Slowest relaxation of a stirred mixture of 3 species

N particles react by
2A ⇌ 2B, k = 1 forward, 1 back
A + C ⇌ 2B, k = 1 forward, 1 back
2B ⇌ 2C, k = 1 forward, 1 back
B + C ⇌ 2C, k = 1 forward, 1 back
at rates k·nn′/N, or k·n(n − 1)/N for like reactants. Bound the master equation's least nonzero decay rate Δ, over all compositions, as N → ∞.

All bounds are rounded outwards (lower ones down, upper ones up). The percentage width comes from the printed bounds.

Write dp/dt = −Hp/N. Detailed balance holds at A:B:C = 1:1:1, so H is similar to a sum of positive terms hᵢⱼ, one for each pair of particles. Two particles: H = [[2,0,−2,0,0], [0,1,−2,0,0], [−2,−1,6,0,−2], [0,0,0,1,−2], [0,0,−2,−1,4]] on AA,AC,BB,BC,CC; and H = 0 on any other pair. So a pair term has norm at most 8.021.

Upper bounds. The fractions obey a′ = −2a² − ac + 3b², b′ = 2a² + 2ac − 6b² − bc + 3c², c′ = −ac + 3b² + bc − 3c². Near an equilibrium, linear observables are eigenfunctions up to an error of order 1/√N, so each nonzero eigenvalue x of the linearized dynamics is at least Δ. Its matrix is minus the Jacobian. For example, by composition A:B:C,
1:1:1 has [[5,−6,1], [−6,13,−7], [1,−7,6]]/3, x(3x² − 24x + 29) = 0, so Δ ≤ (12 − √57)/3 ≤ 1.4834.

Lower bounds. H² sums products of pair terms that coincide (≥ 0), share one particle (T) or are disjoint (R ≥ 0). If T + tR ≥ κH for n particles and some fixed t, averaging over the n-subsets of N particles gives T + tR(n − 3)/(N − 3) ≥ κH(N − 2)/(n − 2). For large N the left side is at most H², so Δ ≥ κ/(n − 2). For n = 3, κ is the least generalized eigenvalue away from the zero mode. On the class of connected states on which H acts:
AAA,AAB,AAC,ABB,ABC,ACC,BBB,BBC,BCC,CCC: H = [[6,0,0,−2,0,0,0,0,0,0], [0,2,0,0,0,0,−6,0,0,0], [0,0,4,−2,0,0,0,−2,0,0], [−6,0,−2,6,0,−2,0,0,0,0], [0,0,0,0,2,−2,−6,0,0,0], [0,0,0,−2,−1,6,0,−2,0,0], [0,−2,0,0,−1,0,18,0,−2,0], [0,0,−2,0,0,−2,0,8,−2,−6], [0,0,0,0,0,0,−6,−2,6,−6], [0,0,0,0,0,0,0,−2,−2,12]], T = [[24,0,0,−8,0,0,0,0,0,0], [0,8,0,0,4,0,−72,0,8,0], [0,0,10,−6,0,0,0,−8,4,0], [−24,0,−6,10,0,−4,0,8,0,0], [0,8,0,0,6,−6,−78,4,8,0], [0,0,0,−4,−3,18,6,−14,4,0], [0,−24,0,0,−13,2,216,0,−28,12], [0,0,−8,8,2,−14,0,36,−10,−48], [0,8,4,0,4,4,−84,−10,36,−66], [0,0,0,0,0,0,12,−16,−22,102]], (κ − 4)(53κ⁸ − 1524κ⁷ + 14994κ⁶ − 56962κ⁵ + 44123κ⁴ + 163630κ³ − 245530κ² + 7516κ + 33584) = 0, κ = −1.651
That proves nothing.

Lower bounds on Δ as n grows. Knabe's version uses only the n-particle gap ε and the pair term's norm, and the other columns are κ/(n − 2):
n | largest matrix | gap ε of H ≥ | Knabe (ε − 8.021)/(n − 2) | t = 0 | t = 1 | t = 100 | seconds
3 | 10 | 1.035 | none | fails (≈ −1.7) | fails (≈ −1.7) | fails (≈ −1.7) | 0.01
4 | 15 | 2.228 | none | fails (≈ −0.24) | 0.356 | 1.00 | 0.02
5 | 21 | 3.789 | none | 0.297 | 0.806 | 1.458 | 0.02
7 | 36 | 8.089 | 0.0136 | 0.526 | 1.10 | 1.471 | 0.03
10 | 66 | 12.99 | 0.621 | 0.626 | 1.25 | 1.4770 | 0.04
15 | 136 | 20.43 | 0.954 | 0.689 | 1.34 | 1.4797 | 0.1
25 | 351 | 35.27 | 1.18 | 0.733 | 1.407 | 1.4813 | 0.6

So 1.4813 ≤ Δ ≤ 1.4834, a width of 0.14% of the upper bound. A worst state (uncertified) at n = 25, t = 100 has mean composition 34:32:34%, against 33:33:33% (100% in all before rounding) for the best equilibrium above.